The lowest P° level of three bosons on a centre of charge 10: Temple's bound with correlated Gaussians

Three identical spinless bosons of unit mass and charge −1 move around a fixed charge Z = 10. In the continuum and in atomic units, H = Σᵢ(pᵢ²/2 − 10/rᵢ) + Σᵢ<ⱼ 1/rᵢⱼ. The sector P° has L = 1 and odd parity, with multiplets at E₁ ≤ E₂ ≤ …. Enclose E₁.

Bounds and ranges are rounded outwards (lower ends down, upper ends up), with c, η and U − E₁ rounded up, and ρ − U down. The tables' gaps and shares come from the printed numbers.

Without repulsion P° begins with 1s²2p at −112.5; 1s²3p at −105.56. With hydrogenic orbitals of charge ζ, the repulsion in 1s²2p P° is, in Slater integrals, F⁰(1s,1s) + 2F⁰(1s,2p) + 2G¹(1s,2p)/3 = (5/8 + 118/243 + 224/6561)ζ ≤ 1.1448ζ. So E₁ ≤ (9/8)(ζ² − 20ζ) + 1.1448ζ, or −101.343 at ζ = 9.49. Temple's inequality needs a proved ρ ≤ E₂ above the trial energy U, and −105.56 falls 4.2 short of this one. Bazley's inequality 1/r₁₂ ≥ P(P r₁₂ P)⁻¹P gives solvable Hamiltonians below H, where P projects on pairs from a set of hydrogenic and compact Slater-type orbitals. All omitted orbitals of each l are lowered to the first of them (marked ≥) and feel no repulsion, so the lowest state that uses one is infinitely degenerate, and caps every bound.
orbitals | states | cap (core + omitted orbitals) | E₁ ≥ | E₂ ≥
no repulsion | – | – | −112.5 | −105.56
1s, 2p–3p | 8 | S + ≥4p at −98.54 | −103.87 | −99.22
1s, 2p–4p + 5 compact | 130 | S + ≥5p at −96.12 | −102.28 | −97.81
1s, 2p–4p + 25 compact | 2829 | S + ≥5p at −95.99 | −101.91 | −97.56
1s, 2p–7p + 25 compact | 4008 | S + ≥8p at −94.78 | −101.91 | −97.54
We take ρ = −97.54.

Let ψ be a normalized sum of Gaussians exp(−Σ aᵢⱼ rᵢ·rⱼ) times one component of a vector u, with u linear in the rᵢ, projected on P°. Put U = ⟨H⟩, R = (H − U)ψ and σ = ‖R‖. No spectrum lies between E₁ and ρ, so ⟨(H − E₁)(H − ρ)⟩ ≥ 0, which is Temple's E₁ ≥ U − σ²/(ρ − U). Gaussians lack cusps, so it can pay to discount R at high momenta. Inserting a weight 1/(H + c) > 0 replaces σ² by (ρ + c)⟨R,(H + c)⁻¹R⟩. Split H into kinetic and potential energy, T + V. In this sector H ≥ −101.91, so a dilation gives 0.83T + V ≥ −101.91/0.83. Hence H + c ≥ 0.17(T + 40) for c = 129.6 ≥ 0.17 × 40 + 101.91/0.83. As (ρ + c)/0.17 ≤ 189, the weighted bound is E₁ ≥ U − 189η/(ρ − U), for any η ≥ ⟨R,(T + 40)⁻¹R⟩. In ball arithmetic, with gaps relative to a binding energy of about 7.89:
Gaussians | U | ρ − U | σ² | Temple | η | weighted | its gap | seconds
1 | −92.16 | not positive | 5780 | no bound | 8.01 | no bound | – | 0.04
5 | −101.11 | 3.57 | 3390 | −1051 | 0.566 | −131.1 | 380% | 0.3
20 | −101.779 | 4.23 | 832 | −299 | 0.0188 | −102.619 | 11% | 1.7
60 | −101.79949 | 4.25 | 193 | −147.3 | 5.68×10⁻⁴ | −101.8248 | 0.32% | 4.5
150 | −101.800048 | 4.26 | 39.8 | −111.15 | 1.68×10⁻⁵ | −101.800794 | 0.0095% | 19
350 | −101.8000596 | 4.26 | 11.9 | −104.60 | 4.67×10⁻⁶ | −101.800267 | 0.0026% | 60

To get η, use 1/(T + 40) ≤ 2.61 Σ t·exp(−tT) over t = 0.01, 0.001, …. For three of the bases, here is ⟨R,exp(−tT)R⟩ with its rounded share of the sum. At all smaller t it's replaced by σ².
t | five Gaussians | 60 Gaussians | 350 Gaussians
0.01 | 3.89 (18%) | 0.00288 (13%) | 2.09×10⁻⁵ (12%)
0.001 | 81.7 (38%) | 0.0682 (31%) | 8.04×10⁻⁴ (45%)
10⁻⁴ | 710 (33%) | 0.601 (28%) | 0.00504 (28%)
10⁻⁵ | 2140 (9.9%) | 3.42 (16%) | 0.0182 (10%)
10⁻⁶ | – | 17.0 (7.8%) | 0.0531 (3.0%)
10⁻⁷ | – | 68.6 (3.2%) | 0.152 (0.85%)
10⁻⁸ | – | – | 0.630 (0.35%)
the rest | 3390 (1.7%) | 193 (0.99%) | 11.9 (0.74%)

The last bound loses 189 × 4.67×10⁻⁶/4.26 = 2.07×10⁻⁴, where Temple's loses 11.9/4.26 = 2.79. Down the ladder the residual's effective kinetic energy σ²/η runs 720, 6000, 44000, 340000, 2.4×10⁶, 2.5×10⁶, against ⟨T⟩ ≈ 102. The earlier U lie 1.2, 1.2, 1.1, 1.0 and 0.69 times their η above the last U, whereas the bound has to allow for an error of 44.4η. The weighted bound first beats the comparison's −101.91 at 60 Gaussians. With ρ = −105.56 there would be no bound. Choosing the share of T and c afresh, the last gap would be 0.0041% with ρ = −99.22, 0.0028% with ρ = −97.81, 0.0026% with ρ = −97.56 and 0.0026% if ρ reached −97.43, a separate upper bound on E₂.

Thus −101.800267 ≤ E₁ ≤ −101.8000596, with the lower bound from the weighted column at 350 Gaussians. The P° continuum starts at the lowest S level of two bosons, which a separate calculation puts in [−93.90682, −93.90680]. So E₁ is bound by 7.89323 to 7.89347. By Eckart, at most (U − E₁)/(ρ − E₁) ≤ 2.08×10⁻⁴/4.26 ≤ 4.9×10⁻⁵ of ψ's weight is in other levels. Uncertified, ψ has ⟨rᵢ⟩ = 0.3154, ⟨rᵢⱼ⟩ = 0.5084, ⟨1/rᵢ⟩ = 7.1189 and ⟨1/rᵢⱼ⟩ = 3.322, so ⟨V⟩ = −30 × 7.1189 + 3 × 3.322 ≈ −203.6.

The same method at other charges:
Z | ρ without repulsion | ρ with Bazley's | Gaussians | U | η | weighted
4 | −16.889 | −13.900 | 350 | −14.14647699 | 8.97×10⁻⁷ | −14.1465591
6 | −38 | −33.34 | 350 | −34.3696089 | 2.34×10⁻⁶ | −34.369728
18 | −342 | −327.26 | 350 | −344.647910 | 1.76×10⁻⁵ | −344.648480